The equation of state of the Kondo lattice model on the breathing kagome lattice

Spin-½ electrons move on an infinite two-dimensional lattice with sites A, B and C in each cell. Each site i also has a localized spin ½, labelled i′. Each cell's bonds, with the far end's cell offset in brackets, are of two types:
  α (up triangles): A–B, A–C, B–C, with t = 1
  β (down triangles): B–A(1,0), C–A(0,1), B–C(1,−1), with t = 0.5
Each site has four bonds.

  H = −Σ_bonds t T_ij + Σ_sites J_K S_i·S_i′,

with T_ij = Σ_σ (c†_iσ c_jσ + h.c.), n_i = n_i↑ + n_i↓ and S_i the spin at i. Here J_K = 3. Let e(n) be the ground-state energy per site at n electrons per site. What do bounds on it prove about the chemical potential, the charge gap at n = 4/3 and phase separation?

Bounds are rounded outwards (lower ones down, upper ones up), the lines' intercepts down and trial values Φ up. Percentages come from the printed numbers.

Lower bounds come from Anderson's argument. In a symmetry-averaged state equivalent terms have equal means, so one cell of H − μ Σ n_i has the same mean as any cluster operator h with the same total coefficient for each type of term. That mean is at least the lowest level of h over all particle numbers. All sites are equivalent. The coefficients are optimized on the sites A01 B01 C10, and then on A01 B01 C01 C10 A11, there with T_ij and S_i·S_j allowed on further pairs, in 2 s a point. Sites are named by position, so B10 is site B of cell (1,0). Upper bounds are from mean-field states or strips in matrix-product states of bond dimension up to 64. The gap between the two is given relative to the energy that the upper bound gains over uncorrelated sites, filled at random so as to minimize just the on-site terms.

At n = 4/3, with sites numbered from 1 as listed, the coefficients on three sites, at μ = 1.93, round to
  h = −3 T_12 − 1.5 T_23 + 2.85 S_1·S_1′ + 6 S_2·S_2′ + 0.15 S_3·S_3′ − 2.11 n_1 − 3.55 n_2 − 0.13 n_3.
With 0, 1, 2, … electrons the lowest levels are about 0.00, −9.55, −14.25, −15.091, −15.125, −14.97, −11.58. The proved minimum gives e ≥ [−15.1248 + 1.93 × 4]/3 ≥ −2.469.

The table's other lower bounds, including all those on 5 sites, come from separate certificates that are not shown. Unless stated otherwise, what follows uses the better lower bound in each row. Each certificate holds at every density, as a line of slope μ below e(n).
n | lower bound, 3 sites | lower bound, 5 sites | upper bound | uncorrelated sites | gap | the better bound's line
1/3 | −1.546 | −1.347 | −1.260 | −0.750 | 17% | −0.376 − 2.913n
2/3 | −2.469 | −2.130 | −1.981 | −1.500 | 31% | −0.849 − 1.922n
1 | −2.906 | −2.544 | −2.513 | −2.250 | 12% | −2.444 − 0.1n
4/3 | −2.469 | −2.122 | −2.012 | −1.500 | 21% | −4.684 + 1.921n
5/3 | −1.546 | −1.180 | −1.115 | −0.750 | 18% | −6.479 + 3.179n
Exactly, e(0) = 0 and e(2) = 0.

Since e is convex, its slopes on either side of n lie between those of any chords to a lower and a higher density. The best chords give:
  n = 1/3: μ ≥ (−1.347 − 0)/(1/3) ≥ −4.05 and μ ≤ (−1.981 + 1.347)/(1/3) ≤ −1.90
  n = 2/3: μ ≥ (−2.130 + 1.260)/(1/3) ≥ −2.61 and μ ≤ (−2.513 + 2.130)/(1/3) ≤ −1.14
  n = 1: μ ≥ (−2.544 + 1.981)/(1/3) ≥ −1.69 and μ ≤ (−2.012 + 2.544)/(1/3) ≤ 1.60
  n = 4/3: μ ≥ (−2.122 + 2.513)/(1/3) ≥ 1.17 and μ ≤ (−1.115 + 2.122)/(1/3) ≤ 3.03
  n = 5/3: μ ≥ (−1.180 + 2.012)/(1/3) ≥ 2.49 and μ ≤ (0 + 1.180)/(1/3) ≤ 3.54
The charge gap at n = 4/3, the jump of the slope, is at most 3.03 − 1.17 = 1.86. Chords cannot show that it is positive.

If two densities coexist, e is linear between them. That rules out these pairs, and any that enclose them:
  0 and 2/3: mixed with weights 1/2 and 1/2, they have energy at least −1.065, but e(1/3) ≤ −1.260;
  1/3 and 1: mixed with weights 1/2 and 1/2, they have energy at least −1.946, but e(2/3) ≤ −1.981;
  2/3 and 4/3: mixed with weights 1/2 and 1/2, they have energy at least −2.126, but e(1) ≤ −2.513;
  1 and 5/3: mixed with weights 1/2 and 1/2, they have energy at least −1.862, but e(4/3) ≤ −2.012;
  4/3 and 2: mixed with weights 1/2 and 1/2, they have energy at least −1.061, but e(5/3) ≤ −1.115.

At a given μ the density minimizes e − μn. A line a + sn and a trial value Φ of e − μn then require a + (s − μ)n ≤ Φ.
  At μ = −1.5 the state with n = 1 reaches −1.013, so n ≥ (−1.013 + 0.376)/(−2.913 + 1.5) ≥ 0.45 and n ≤ (−1.013 + 2.444)/(−0.1 + 1.5) ≤ 1.03.
  At μ = −0.5 the state with n = 1 reaches −2.013, so n ≥ (−2.013 + 0.849)/(−1.922 + 0.5) ≥ 0.81 and n ≤ (−2.013 + 2.444)/(−0.1 + 0.5) ≤ 1.08.
  At μ = 0.5 the state with n = 1 reaches −3.013, so n ≥ (−3.013 + 2.444)/(−0.1 − 0.5) ≥ 0.94 and n ≤ (−3.013 + 4.684)/(1.921 − 0.5) ≤ 1.18.
  At μ = 2 the state with n = 4/3 reaches −4.678, so n ≥ (−4.678 + 2.444)/(−0.1 − 2) ≥ 1.06 and n ≤ (−4.678 + 6.479)/(3.179 − 2) ≤ 1.53.